The 1sσ level of an electron and the charges 3 and −2 at R = 0.8 bohr

An electron in ℝ³ has H = −½Δ − 3/r_A + 2/r_B in atomic units, with A and B fixed 0.8 apart. In ξ = (r_A+r_B)/0.8 and η = (r_B−r_A)/0.8, 1sσ has axial angular momentum m = 0, no node in ξ and no node in η. We enclose the 1sσ eigenvalue E.

Bounds are rounded outwards (lower ones down, upper ones up). Gaps and percentages come from the printed numbers, unless stated otherwise.

At R = 0 the level is the 1s state of charge 1, at −1/2. At large R, 1sσ becomes A's n = 1 parabolic state with n₁ = 0, n₂ = 0, at −9/2.

With E = −(25/8)p², 2r_Ar_B(H−E) splits into
X = −∂(ξ²−1)∂ + p²(ξ²−1) − 0.8ξ on ξ > 1 and Y = −∂(1−η²)∂ + p²(1−η²) − 4η on |η| < 1.
Let α be X's lowest eigenvalue, and β Y's lowest. Both grow with p, and they cancel at the p of 1sσ. So any p and λ with α ≥ λ ≥ −β prove E ≥ −(25/8)p², and the reverse inequalities prove the reverse.

For a lower bound take p = 0.847 and λ = 1.37, and put ν = 0.8/2p = 400/847 and x = 1.694(ξ−1). Expand in Laguerre functions, f = e^(−x/2) Σ cₖLₖ(x). X is the diagonal 3.388(k+1/2) − ν(ν−1) − 0.8, plus D†D with D = x d/dx + x/2 + 447/847. D†D is a sum of squares that link neighbouring k. Dropping the squares that reach k ≥ 3 can only lower X − 1.37. It leaves a diagonal tail ≥ 9.93 and this form, exact in the proof and rounded here:
−0.2268c₀² + 3.161c₁² + 6.549c₂² + (−0.5277c₀ + c₁)² + (−1.528c₁ + 2c₂)².
Gaussian elimination, here and below on the exact form, gives the pivots 0.0517 (c₀), 1.11 (c₁), 2.16 (c₂). Each negative one counts an eigenvalue under λ, and with no negative pivot, α ≥ 1.37.

On series Σ (2l+1)uₗPₗ(η) of Legendre polynomials, Y + 1.37 has the form Σ [(2l+1)(l²+l−2.63)uₗ² + 4(l+1)(uₗ−uₗ₊₁)² + 0.717409(l+1)(l+2)(uₗ−uₗ₊₂)²/(2l+3)]. Dropping the squares that reach l ≥ 6 leaves a tail ≥ 39.37 and this symmetric 6×6 band matrix:
l | diagonal | to l+1 | to l+2 | pivot
0 | 1.848 | −4 | −0.4783 | 1.85
1 | 10.97 | −8 | −0.8609 | 2.31
2 | 38.56 | −12 | −1.230 | 3.16
3 | 96.05 | −16 | −1.594 | 21.0
4 | 193.6 | −20 | – | 170
5 | 322.7 | – | – | 320
With no negative pivot, β ≥ −1.37 and E ≥ −(25/8)(0.847)² ≥ −2.242.

For an upper bound keep every square, but set the coefficients with k ≥ 3 or l ≥ 6 to zero, which can only raise α and β. At p = 0.84, λ = 1.36 and ν = 10/21, X − 1.36 gives
−0.2306c₀² + 3.129c₁² + 6.489c₂² + (−0.5238c₀ + c₁)² + (−1.524c₁ + 2c₂)² + (−2.524c₂)²,
which is about −4.4 at (c₀, c₁, c₂) = (50, 4, 1), so α < 1.36. Y + 1.36 gives Σ [(2l+1)(l²+l−2.64)uₗ² + 4(l+1)(uₗ−uₗ₊₁)² + 0.7056(l+1)(l+2)(uₗ−uₗ₊₂)²/(2l+3)], which is about −2.2 at (u₀, u₁, u₂, u₃, u₄, u₅) = (33, 15, 4, 1, 0, 0). So β < −1.36 and E < −2.205.

Keeping N Laguerre and L Legendre terms, and tuning p, gives these bounds on E. The spreads are the distances between the two bounds on α, and on β, at the true p.
N | L | α spread | β spread | lower | upper | gap/(−E) | time
0 | 0 | – | – | −17.0 | none | – | 5 ms
2 | 2 | 0.02 | 2 | −6.27 | −1.83 | 199% | 8 ms
2 | 4 | 0.02 | 0.01 | −2.281 | −2.219 | 2.8% | 6 ms
3 | 6 | 0.003 | 7×10⁻⁶ | −2.2311 | −2.2265 | 0.21% | 7 ms
4 | 6 | 0.0004 | 7×10⁻⁶ | −2.22816 | −2.22744 | 0.032% | 7 ms
5 | 6 | 8×10⁻⁵ | 7×10⁻⁶ | −2.22774 | −2.22758 | 0.0072% | 6 ms
6 | 6 | 2×10⁻⁵ | 7×10⁻⁶ | −2.227658 | −2.227616 | 0.0019% | 6 ms
8 | 8 | 1×10⁻⁶ | 5×10⁻¹⁰ | −2.2276273 | −2.2276252 | 9.4×10⁻⁵% | 7 ms
10 | 8 | 1×10⁻⁷ | 5×10⁻¹⁰ | −2.22762599 | −2.22762579 | 9.0×10⁻⁶% | 7 ms
The first row, with no squares, solves 2p + 0.4/p − 0.16/p² = 4.8. With long cuts but one whole group of squares omitted, the bound is −6.35 without 4(1−η) (185% too low), −3.02 without p²(1−η²) (36% too low) and −2.69 without D†D (21% too low).

Uncertified, the eigenfunctions of X and Y for 1sσ have ⟨ξ⟩ = 1.493, ⟨ξ²⟩ = 2.482, ⟨η⟩ = 0.664 and ⟨η²⟩ = 0.538. So ⟨1/r_A⟩ = (5/2)(1.493 + 0.664)/(2.482 − 0.538) = 2.77, ⟨1/r_B⟩ = (5/2)(1.493 − 0.664)/(2.482 − 0.538) = 1.07. Their unrounded values give ⟨−½Δ⟩ = 3.97 and, by the virial theorem, dE/dR = −2.2.

Changing the number of η nodes from 0, cuts that reach a gap of 0.01% before rounding give:
level | ξ, η nodes | p | N | L | E
1sσ | 0, 0 | 0.84 | 5 | 6 | [−2.2278, −2.2275]
2pσ | 0, 1 | 0.18 | 4 | 6 | [−0.10544, −0.10542]
3dσ | 0, 2 | 0.13 | 4 | 6 | [−0.052764, −0.052762]
4fσ | 0, 3 | 0.099 | 4 | 7 | [−0.030867, −0.030866]
5gσ | 0, 4 | 0.080 | 5 | 7 | [−0.019913, −0.019911]